The vorticity at which a superconducting disc nucleates in a non-uniform field

The linearized Ginzburg–Landau operator H = (−i∇ − A)² − 16r² acts on the continuum disc r < 1, with ∂ψ/∂r = 0 at r = 1. The field is B = 6 − 16r², plus a line of 0.25 flux quanta at the centre, where ψ vanishes, so A_φ = 0.25/r + 3r − 4r³. Which angular factor e^(imφ) has the lowest level E, and what is E?

Bounds are rounded outwards (lower ones down, upper ones up). Gaps come from the printed numbers.

The enclosed flux is Φ = 0.25 + 3r² − 4r⁴ quanta, and sector m has the potential (m − Φ)²/r² − 16r². Since −0.75 ≤ Φ ≤ 0.8125, any m < −1 or m > 1 has a higher potential everywhere than the nearer of those two, and can't be lowest. Put x = r² and write the radial function as r^|m − 0.25| f(x). For f > 0 obeying the boundary conditions, a sector's lowest level lies within the range of Hf/f (Barta). When its numerator and denominator are expanded in x^j(1 − x)^(n − j), with n the larger degree, Hf/f is a weighted mean of the ratios of their coefficients. Numerical solutions suggest separating the sectors at −8.1.

m = 0: Hf = [−8x f″ − 10f′ + (3 − 18x − 48x² + 32x³)f]/2, with f′(1) = −(1/8)f(1).
  f = 24 + 47x + 14x² − 19x³ − 28x⁴ + 21x⁵ − 3x⁶, f′ = 47 + 28x − 57x² − 112x³ + 105x⁴ − 18x⁵,
  Hf/f = (−398 − 795x − 474x² + 2011x³ − 3320x⁴ + 2827x⁵ + 349x⁶ − 1850x⁷ + 816x⁸ − 96x⁹)/(48 + 94x + 28x² − 38x³ − 56x⁴ + 42x⁵ − 6x⁶).
The ratios are −398/48 ≈ −8.29, −4377/526 ≈ −8.32, −21162/2508 ≈ −8.44, −56999/6822 ≈ −8.36, −95876/11616 ≈ −8.25, −105996/12800 ≈ −8.28, −75865/9118 ≈ −8.32, −33418/4052 ≈ −8.25, −8323/1022 ≈ −8.14, −930/112 ≈ −8.30, all below −8.1.

m = −1: Hf = [−8x f″ − 18f′ + (15 − 34x − 48x² + 32x³)f]/2, with f′(1) = −(5/8)f(1).
  f = 8 + 5x − 5x², f′ = 5 − 10x,
  Hf/f = (30 + 63x − 629x² + 186x³ + 400x⁴ − 160x⁵)/(16 + 10x − 10x²).
The ratios are 30/16 ≈ 1.88, 213/90 ≈ 2.37, −77/190 ≈ −0.41, −1023/190 ≈ −5.38, −713/90 ≈ −7.92, −110/16 ≈ −6.88, all above −8.1.

m = 1: Hf = [−8x f″ − 14f′ − (9 + 2x + 48x² − 32x³)f]/2, with f′(1) = −(3/8)f(1).
  f = 36 + 17x + 4x² − 28x³ + 11x⁴, f′ = 17 + 8x − 84x² + 44x³,
  Hf/f = (−562 − 401x + 722x² − 1092x³ + 309x⁴ + 1450x⁵ − 1424x⁶ + 352x⁷)/(72 + 34x + 8x² − 56x³ + 22x⁴).
The ratios are −562/72 ≈ −7.81, −4335/538 ≈ −8.06, −13486/1724 ≈ −7.82, −23167/3014 ≈ −7.69, −24529/3078 ≈ −7.97, −14772/1832 ≈ −8.06, −4695/590 ≈ −7.96, −646/80 ≈ −8.08, all above −8.1.

So the ground state has m = 0. Polynomials fitted to flatten Hf/f about the numerical energies, checked exactly, for it and for m = 1, which lies about 0.320 higher:
degree | E ≥ | E ≤ | m = 1 level ≥ | ≤ | E's gap/splitting | seconds
3 | −9.0 | −7.0 | −8.6 | −7.2 | 6.3 | 0.01
4 | −8.49 | −8.03 | −7.998 | −7.912 | 1.4 | 0.02
6 | −8.284 | −8.267 | −7.9576 | −7.9534 | 0.053 | 0.02
8 | −8.27525 | −8.27485 | −7.955480 | −7.955392 | 0.0013 | 0.03
11 | −8.27504872 | −8.27504849 | −7.95543623 | −7.95543596 | 7.2e-7 | 0.04

The candidate sectors' lowest levels are about −4.941 (m = −1), −8.275 (m = 0) and −7.955 (m = 1). The commutator bound H ≥ −B − 16r² would claim −6, which is false here: it omits a boundary term.

The lowest sector as B is scaled, with the flux line fixed:
factor | m | lower | upper
0.3 | 0 | −8.7847 | −8.7846
0.55 | 0 | −8.6455 | −8.6454
0.85 | 0 | −8.4154 | −8.4153
1 | 0 | −8.2751 | −8.2750
1.1 | 0 | −8.1724 | −8.1723